Is there a complete gap above band 8 of a tetragonal lattice with space group P4₂bc?

An atom in the infinite continuum has H = −∇² + V with

V = −2 (sin 2x sin y − sin x sin 2y) + 3 (cos 2x cos z − cos 2y cos z) − 3 sin 2z.

The coordinates are the phases bᵢ·r of the cell's reciprocal basis, so ∇² = ∂x² + ∂y² + 1.5∂z², with energies in units of ħ²b₁²/2m. Reciprocal vectors G = (h, j, l) have integer entries, and |G|² = h² + j² + 1.5l². Bound Δ = min E₉(k) − max E₈(k), over the whole Brillouin zone of the primitive cell.

Bounds are rounded outwards (lower ones down, upper ones up), and squared distances are rounded up. Percentages and bounds on Δ come from the printed numbers, unless marked “before rounding” or “by slope”.

Term by term V ≥ −(2×2 + 3×2 + 3×1) = −13, and subdividing the cell proves V ≥ v = −8.56. Treated as separate oscillators (uncertified), the wells give Δ ≈ 4.2.

well at (in units of π) | per primitive cell | V | curvatures κ | quanta √(2κ) | lowest level
(0.46, 0.88, 0.18) | 8 | −8.56 | 8.78, 15.6, 23.3 | 4.19, 5.59, 6.83 | −0.26

Symmetry and time reversal leave 1/16 of the zone, a polyhedron with corners Γ = (0, 0, 0), X = (1/2, 0, 0), Z = (0, 0, 1/2), M = (1/2, 1/2, 0), R = (1/2, 0, 1/2) and A = (1/2, 1/2, 1/2), where |k|² ≤ 7/8. Plane waves up to a cutoff give upper bounds. On the rest H(k) ≥ d(G) = (|G| − |k|max)² − 8.56. If every d exceeds 1.1, subtracting Σ V|G⟩⟨G|V/(d − 1.1) over them (Schur) gives a lower matrix, whose levels below 1.1 are lower bounds at every k. Where a coarse search puts the edges, the two matrices give:

G² up to | waves | least d | E₈ at Γ | E₉ at (0, 0, 1/4)
4 | 31 | (√5 − 0.935)² − 8.56 ≈ −6.9 | ≤ 0.04, no lower bound | ≤ 1.22, no lower bound
7 | 73 | (√8 − 0.935)² − 8.56 ≈ −5.0 | ≤ −0.24, no lower bound | ≤ 0.84, no lower bound
11.5 | 153 | (√13 − 0.935)² − 8.56 ≈ −1.4 | ≤ −0.91, no lower bound | ≤ 0.56, no lower bound
18.5 | 291 | (√19 − 0.935)² − 8.56 ≈ 3.2 | [−1.33, −1.16] | [0.27, 0.44]
25 | 425 | (√26 − 0.935)² − 8.56 ≈ 8.8 | [−1.226, −1.178] | [0.396, 0.411]

With 425 waves, the symmetry points and corners show that Δ ≤ 0.42 + 1.23 = 1.65:

k | levels for V = 0 | lower bands, roughly | E₈ | E₉
Γ | 0, 1 (×4), 3/2 (×2), 2 (×4) | −1.9, −1.5, −1.5, −1.5, −1.5, −1.4, −1.2 | [−1.23, −1.17] | [0.41, 0.44]
X | 1/4 (×2), 5/4 (×4), 7/4 (×4) | −1.8, −1.8, −1.5, −1.5, −1.4, −1.4, −1.3 | [−1.30, −1.25] | [0.60, 0.63]
Z | 3/8 (×2), 11/8 (×8) | −1.8, −1.7, −1.5, −1.5, −1.5, −1.5, −1.2 | [−1.29, −1.22] | [0.39, 0.42]
M | 1/2 (×4), 2 (×8) | −1.7, −1.7, −1.6, −1.6, −1.4, −1.4, −1.3 | [−1.37, −1.32] | [0.77, 0.82]
R | 5/8 (×4), 13/8 (×8) | −1.6, −1.6, −1.6, −1.6, −1.4, −1.3, −1.3 | [−1.39, −1.33] | [0.61, 0.65]
A | 7/8 (×8), 23/8 (×16) | −1.5, −1.5, −1.5, −1.5, −1.5, −1.5, −1.5 | [−1.51, −1.46] | [0.88, 0.93]

In between, use that H(k) − |k|² is affine in k. Cut the domain into eight cells and freeze the eight lowest states of each centre. Their top Ritz value is at least E₈ and convex in k, so the corners prove E₈ ≤ −0.95:

corners (worst 6 cells) | top Ritz value there
Γ, X, M, (1/4, 1/4, 1/4) | −0.95, −1.15, −1.14, −1.16
(1/4, 1/4, 1/4), X, R, A | −1.19, −1.00, −1.20, −1.24
(1/4, 1/4, 1/4), Z, R, A | −1.18, −1.00, −1.22, −1.27
(1/4, 1/4, 1/4), X, M, A | −1.19, −1.02, −1.21, −1.22
Γ, Z, (1/4, 0, 1/4), (1/4, 1/4, 1/4) | −1.02, −1.09, −1.20, −1.17
Γ, X, (1/4, 0, 1/4), (1/4, 1/4, 1/4) | −1.03, −1.15, −1.19, −1.15

For E₉, cut the domain afresh, and in each cell add to the lower matrix a large multiple of the projector on the centre's eight lowest states. That has rank eight, so the least eigenvalue μ is still at most E₉. For any point c, μ − |k − c|² is concave in k, so its least value at the corners bounds the whole cell. With rounded entries this gives E₉ ≥ 0.26:

corners (worst 6 cells) | μ there | c | squared distance to c | least difference
(1/4, 1/4, 1/4), Z, R, A | 0.53, 0.27, 0.53, 0.76 | (0.01, 0.01, 0.5) | 0.21, 0.01, 0.25, 0.49 | 0.26
Γ, Z, (1/4, 0, 1/4), (1/4, 1/4, 1/4) | 0.39, 0.35, 0.45, 0.50 | (0, 0, 0.28) | 0.12, 0.08, 0.07, 0.13 | 0.27
(1/4, 0, 1/4), Z, R, (1/4, 1/4, 1/4) | 0.46, 0.31, 0.56, 0.52 | Z | 0.16, 0, 0.25, 0.22 | 0.30
Γ, X, M, (1/4, 1/4, 1/4) | 0.31, 0.54, 0.67, 0.53 | (0.07, 0.07, 0) | 0.01, 0.19, 0.37, 0.16 | 0.30
Γ, X, (1/4, 0, 1/4), (1/4, 1/4, 1/4) | 0.35, 0.57, 0.46, 0.50 | (0.04, 0.04, 0.04) | 0.01, 0.22, 0.12, 0.16 | 0.34
(1/4, 1/4, 1/4), X, M, A | 0.52, 0.48, 0.75, 0.82 | (0.43, 0.11, 0.11) | 0.09, 0.04, 0.18, 0.39 | 0.43

Conversely, E₈ ≥ −1.226 at Γ and E₉ ≤ 0.411 at (0, 0, 1/4), so Δ ≤ 1.637. The slack is the distance to that, as a share of its size. Now bisect the worst cell repeatedly, each half keeping its parent's bound if that is better. Here the corner values and distances aren't rounded. For comparison, the last column uses only that √(E + 8.56) has slope at most 1 in k, with at least as many cells.

cells | max E₈ ≤ | min E₉ ≥ | Δ ≥ | slack | time | Δ ≥, by slope
3 + 3 | −0.80 | 0.21 | 1.01 | 38% | 2.1 s | −4.40
8 + 8 | −0.95 | 0.27 | 1.22 | 25% | 6.7 s | −3.01
40 + 40 | −1.14 | 0.38 | 1.52 | 7.1% | 35 s | −1.08

So 1.52 ≤ Δ ≤ 1.637, and the gap is complete. Before rounding, the cutoff's uncertainty in the two levels behind the upper bound makes up 58% of this interval. The cells that could still hold the edges are too spread out to locate them. The oscillator estimate is about 2.6 to 2.8 times the gap.

The same proof at other depths gives:

V scaled by | max E₈ | min E₉ | Δ
0.25 | [1.73, 1.76] | [1.42, 1.43] | [−0.34, −0.30]
0.5 | [0.95, 0.97] | [1.22, 1.24] | [0.25, 0.29]
0.75 | [−0.07, −0.04] | [0.87, 0.89] | [0.91, 0.96]
1 | [−1.226, −1.14] | [0.38, 0.411] | [1.52, 1.637]

The gap opens between 0.25 and 0.5 times this depth.